Two-electron density-matrix bounds for acrolein (H₂CCHCHO), (10e, 10o)

The model geometry is planar Cs, with these bond lengths in Å: C1–C2 1.33; C2–C3 1.46; C3–O 1.20; C1–H1 1.08; C1–H2 1.08; C2–H3 1.08; C3–H4 1.11. Angles: C3–C2–C1 122°, O–C3–C2 125°, H3–C2–C1 122°, H1–C1–C2 122°, H2–C1–C2 121°, H4–C3–C2 114°. Dihedrals: O–C3–C2–C1 180°, C3–C2–C1–H1 180°. H is the Coulomb Hamiltonian of 10 electrons in the 10 natural orbitals of a ¹A′ CASSCF/cc-pVDZ solution, with 10 inner orbitals (10 a′) kept full. This finite model is defined by its integrals in double precision, and its lower bounds say nothing about the continuum.

Orbitals (Cs labels; main atomic weights):
1 (a′): σ(C1–H1, C1–H2); C1 2s 28%, H2 1s 27%, C1 2p 26%
2 (a′): σ(C3–O); O 2p 43%, C3 2p 17%, C1 2p 16%
3 (a′): σ(C–O, C–H); C1 2p 38%, O 2p 19%, H1 1s 17%
4 (a″): π(C2–C3, C3–O); O 2p 42%, C3 2p 35%
5 (a″): π(C1–C2); C1 2p 40%, C2 2p 34%
6 (a″): π*(C1–C2, C3–O); C1 2p 42%, C2 2p 25%, C3 2p 16%
7 (a″): π*(C–C, C–O); C3 2p 42%, C2 2p 24%
8 (a′): σ*(C1–H1, C1–H2); C1 2s 27%, H1 1s 26%, H2 1s 24%
9 (a′): σ*(C3–O); C3 2p 28%, C3 2s 22%, O 2p 21%
10 (a′): σ*(C1–H1, C1–H2); C1 2p 39%, H2 1s 27%

The determinant Φ with occupations |2222200000⟩ lies at −190.7752 hartree. E is H's lowest singlet eigenvalue, in millihartree (mEh) from there, and −E will be called the correlation energy. How closely does each positivity condition bound E, and what does it forbid?

Energy bounds are rounded outwards (lower ones down, upper ones up). The gaps and percentages that follow come from the printed numbers, and are rounded down where marked ≥.

⟨H⟩ is linear in the one- and two-electron density matrices (the moments), so its minimum under conditions that every state obeys is a lower bound, here certified in interval arithmetic. The minimizing moments are called the optimum. With annihilators a, occupations n = a†a and their total N, ⟨B†B⟩ ≥ 0 for any linear combination B of monomials aa (D), a†a† (Q) or a†a (G). For aaa (T1) or a†aa (T2), the three-electron terms cancel in ⟨B†B + BB†⟩ ≥ 0. The moments are spin-invariant, and obey the sum rules ⟨X(N − 10)⟩ = ⟨XS_z⟩ = 0 for X = 1 or a†a. So the 10 electrons form 15 singlet and 30 triplet pairs, as do the 10 holes. The 1,358 distinct moments fill blocks of these sizes.
operators | A′ | A″
D, Q, spin 0 | 31 | 24
D, Q, spin 1 | 21 | 24
G, spin 0 | 52 | 48
G, spin 1 | 52 | 48
T1, spin 1/2 | 166 | 164
T1, spin 3/2 | 56 | 64
T2, spin 1/2 | 504 | 496
T2, spin 3/2 | 222 | 228

H couples Φ by V = 101 mEh to a function with occupations |2222020000⟩ that lies Δ = 624 above it, so those two alone reach about Δ/2 − √(V² + Δ²/4) = −16. Full CI (9,772 ¹A′ functions) gives a state Ψ with the leading weights |2222200000⟩ 0.903, |2222020000⟩ 0.024, |2221111000⟩ 0.017, |2220202000⟩ 0.0050, |2220220000⟩ 0.0046, |1212200101⟩ 0.0042 and occupations 1.981, 1.981, 1.980, 1.945, 1.912, 0.095, 0.049, 0.021, 0.020, 0.017. Ψ proves E ≤ −139.419 and is numerically exact, so a lower bound's gap to that is its own slack. Among cheaper upper bounds, CISD (183 functions) gives −129.8, CISDT (1,035 functions) gives −130.3 and CISDTQ (3,333 functions) gives −139.13.

In the ladder, Pauli caps each spin orbital at one electron. An eigenvalue is the least value of a condition's mean square over B with coefficients of norm 1, and the last column has those below −10⁻⁵ of the next two conditions, at each optimum.
conditions | E ≥ | gap | gap over −E | seconds | eigenvalues
D | −11314 | 11174.581 | 8015% | 1 | Q −4.0, G −20
D+Pauli | −7993 | 7853.581 | 5633% | 1.1 | Q −1.0, G −7.8
DQ | −2993 | 2853.581 | 2047% | 0.8 | G −4.0, T1 −0.50
DG | −153.90 | 14.481 | 10% | 1.2 | Q −0.031, T1 −0.030
DQG | −149.89 | 10.471 | 7.5% | 1.3 | T1 −0.0074, T2 −0.015
DQG+T1 | −142.12 | 2.701 | 1.9% | 3.7 | T2 −0.0048
DQG+T2 | −139.687 | 0.268 | 0.19% | 33 | –
DQG+T1+T2 | −139.687 | 0.268 | 0.19% | 37 | –

D alone lets orbital 1 [σ(C1–H1, C1–H2)] hold 4.34 electrons, and Pauli closes 30% of the D gap.

The D+Pauli optimum violates Q, for example on orbital 1 [σ(C1–H1, C1–H2)]. For B = a†₁↑a†₁↓, B†B = (1−n₁↑)(1−n₁↓) = 1 − n₁↑ − n₁↓ + n₁↑n₁↓ has the mean 0.004 in Ψ, but −0.781 in that optimum. In all, Q closes 64% of the D+Pauli gap. Imposing this inequality alone gives E ≥ −7708, or 5.7% of the gain from Q.

The DQ optimum violates G, for example on orbitals 7 [π*(C–C, C–O)] and 10 [σ*(C1–H1, C1–H2)]. For B = a†₇↑a₁₀↓, B†B = (1−n₇↑)n₁₀↓ = n₁₀↓ − n₇↑n₁₀↓ has the mean 0.008 in Ψ, but −1.025 in that optimum. In all, G closes 99.6% of the DQ gap. Imposing this inequality alone gains next to nothing. All of G on these 2 orbitals gains next to nothing.

The DG optimum violates Q, for example on orbitals 1 [σ(C1–H1, C1–H2)], 5 [π(C1–C2)] and 6 [π*(C1–C2, C3–O)]. Take B₁ = a†₆↑a†₆↓, B₂ = a†₅↑a†₅↓ and B₃ = a†₁↑a†₁↓.
rounded mean of | Ψ | DG
B₁†B₁ = (1−n₆↑)(1−n₆↓) = 1 − n₆↑ − n₆↓ + n₆↑n₆↓ | 0.937 | 0.934
B₂†B₂ = (1−n₅↑)(1−n₅↓) = 1 − n₅↑ − n₅↓ + n₅↑n₅↓ | 0.031 | 0.036
B₃†B₃ = (1−n₁↑)(1−n₁↓) = 1 − n₁↑ − n₁↓ + n₁↑n₁↓ | 0.004 | 0.004
B₁†B₂ = a₆↓a₆↑a†₅↑a†₅↓ = a†₅↑a†₅↓a₆↓a₆↑ | −0.155 | −0.177
B₁†B₃ = a₆↓a₆↑a†₁↑a†₁↓ = a†₁↑a†₁↓a₆↓a₆↑ | −0.016 | −0.070
B₂†B₃ = a₅↓a₅↑a†₁↑a†₁↓ = a†₁↑a†₁↓a₅↓a₅↑ | 0.004 | 0.002
For B = B₁ + 3B₂ + 4B₃, the last column gives ⟨B†B⟩ = 0.934 + 9×0.036 + 16×0.004 − 6×0.177 − 8×0.070 + 24×0.002 = −0.252, against 0.318 in Ψ. In all, Q closes 28% of the DG gap. Imposing this 3×3 block alone gives E ≥ −153.80, or 2.5% of the gain from Q. All of Q on these 3 orbitals gives E ≥ −153.79, or 2.7% of that gain.

The DQG optimum violates T1, for example on orbitals 4 [π(C2–C3, C3–O)], 5 [π(C1–C2)] and 7 [π*(C–C, C–O)]. For B = a₇↑a₅↑a₄↑ (braces are anticommutators), {B†, B} = n₄↑n₅↑n₇↑ + (1−n₄↑)(1−n₅↑)(1−n₇↑) = 1 − n₄↑ − n₅↑ − n₇↑ + n₄↑n₅↑ + n₄↑n₇↑ + n₅↑n₇↑ has the mean 0.0006 in Ψ, but −0.0014 in that optimum. In all, T1 closes 74% of the DQG gap. Imposing this inequality alone gives E ≥ −149.87, or 0.3% of the gain from T1. All of T1 on these 3 orbitals gives E ≥ −149.83, or 0.8% of that gain.

The DQG optimum violates T2, for example on orbitals 4 [π(C2–C3, C3–O)], 5 [π(C1–C2)] and 7 [π*(C–C, C–O)]. Take B₁ = a†₄↓a₇↑a₅↑, B₂ = a†₅↓a₇↑a₅↑ and B₃ = a†₅↓a₇↑a₄↑.
rounded mean of | Ψ | DQG
{B₁†, B₁} = (1−n₄↓)n₅↑n₇↑ + n₄↓(1−n₅↑)(1−n₇↑) = n₄↓ − n₄↓n₅↑ − n₄↓n₇↑ + n₅↑n₇↑ | 0.0351 | 0.0431
{B₂†, B₂} = n₅↑(1−n₅↓)n₇↑ + (1−n₅↑)n₅↓(1−n₇↑) | 0.0104 | 0.0077
{B₃†, B₃} = n₄↑(1−n₅↓)n₇↑ + (1−n₄↑)n₅↓(1−n₇↑) | 0.0121 | 0.0068
{B₁†, B₂} = −[n₅↑n₇↑ − (1−n₅↑)(1−n₇↑)]a†₅↓a₄↓ = (1 − n₅↑ − n₇↑)a†₅↓a₄↓ | −0.0088 | −0.0038
{B₁†, B₃} = −[n₇↑ + (1−n₇↑)]a†₅↑a†₅↓a₄↓a₄↑ = −a†₅↑a†₅↓a₄↓a₄↑ | −0.0124 | −0.0160
{B₂†, B₃} = [(1−n₅↓)n₇↑ − n₅↓(1−n₇↑)]a†₅↑a₄↑ = −(n₅↓ − n₇↑)a†₅↑a₄↑ | −0.0019 | −0.0037
For B = B₁ + B₂ + 2B₃, the last column gives ⟨B†B + BB†⟩ = 0.0431 + 0.0077 + 4×0.0068 − 2×0.0038 − 4×0.0160 − 4×0.0037 = −0.0084, against 0.0191 in Ψ. In all, T2 closes 97% of the DQG gap. Imposing this 3×3 block alone gives E ≥ −149.87, or 0.2% of the gain from T2. All of T2 on these 3 orbitals gives E ≥ −149.86, or 0.3% of that gain.

T2 closes 90% of the DQG+T1 gap. Its eigenvalue −0.0048 at that optimum belongs to B = 0.25 n₇↑a₄↑ + 0.22 n₇↓a₄↑ − 0.22 a†₉↑a₇↑a₂↑ − 0.19 a†₆↑a₇↑a₄↑ + 0.19 a†₆↑a₇↑a₅↑ + …

The optima's moments, here and above, are uncertified. In this selection, n with no arrow counts both spins, and S is an orbital's spin.
rounded mean of | Ψ | DQG+T1+T2 | DQG+T1 | DQG | DQ
n₁ | 1.981 | 1.981 | 1.981 | 1.977 | 1.000
n₂ | 1.981 | 1.981 | 1.980 | 1.979 | 1.000
n₃ | 1.980 | 1.980 | 1.977 | 1.978 | 1.000
n₄ | 1.945 | 1.945 | 1.944 | 1.942 | 1.000
n₅ | 1.912 | 1.911 | 1.909 | 1.898 | 1.000
n₆ | 0.095 | 0.095 | 0.099 | 0.107 | 1.000
n₇ | 0.049 | 0.049 | 0.050 | 0.054 | 1.000
n₈ | 0.021 | 0.021 | 0.022 | 0.023 | 1.000
n₉ | 0.020 | 0.020 | 0.020 | 0.021 | 1.000
n₁₀ | 0.017 | 0.017 | 0.018 | 0.020 | 1.000
a†₆↑a†₆↓a₅↓a₅↑ | −0.155 | −0.155 | −0.156 | −0.176 | −0.001
a†₇↑a†₇↓a₄↓a₄↑ | −0.074 | −0.074 | −0.076 | −0.102 | 0.002
a†₆↑a†₆↓a₄↓a₄↑ | −0.068 | −0.068 | −0.068 | −0.057 | 0.001
S₆·S₇ | −0.016 | −0.016 | −0.016 | −0.013 | −0.001
S₄·S₅ | −0.014 | −0.014 | −0.014 | −0.012 | 0.011

So −139.687 ≤ E ≤ −139.419. CISD provably holds at least 129.8/149.89 ≥ 86.5% of the correlation energy by DQG, and 129.8/139.687 ≥ 92.9% by DQG+T1+T2.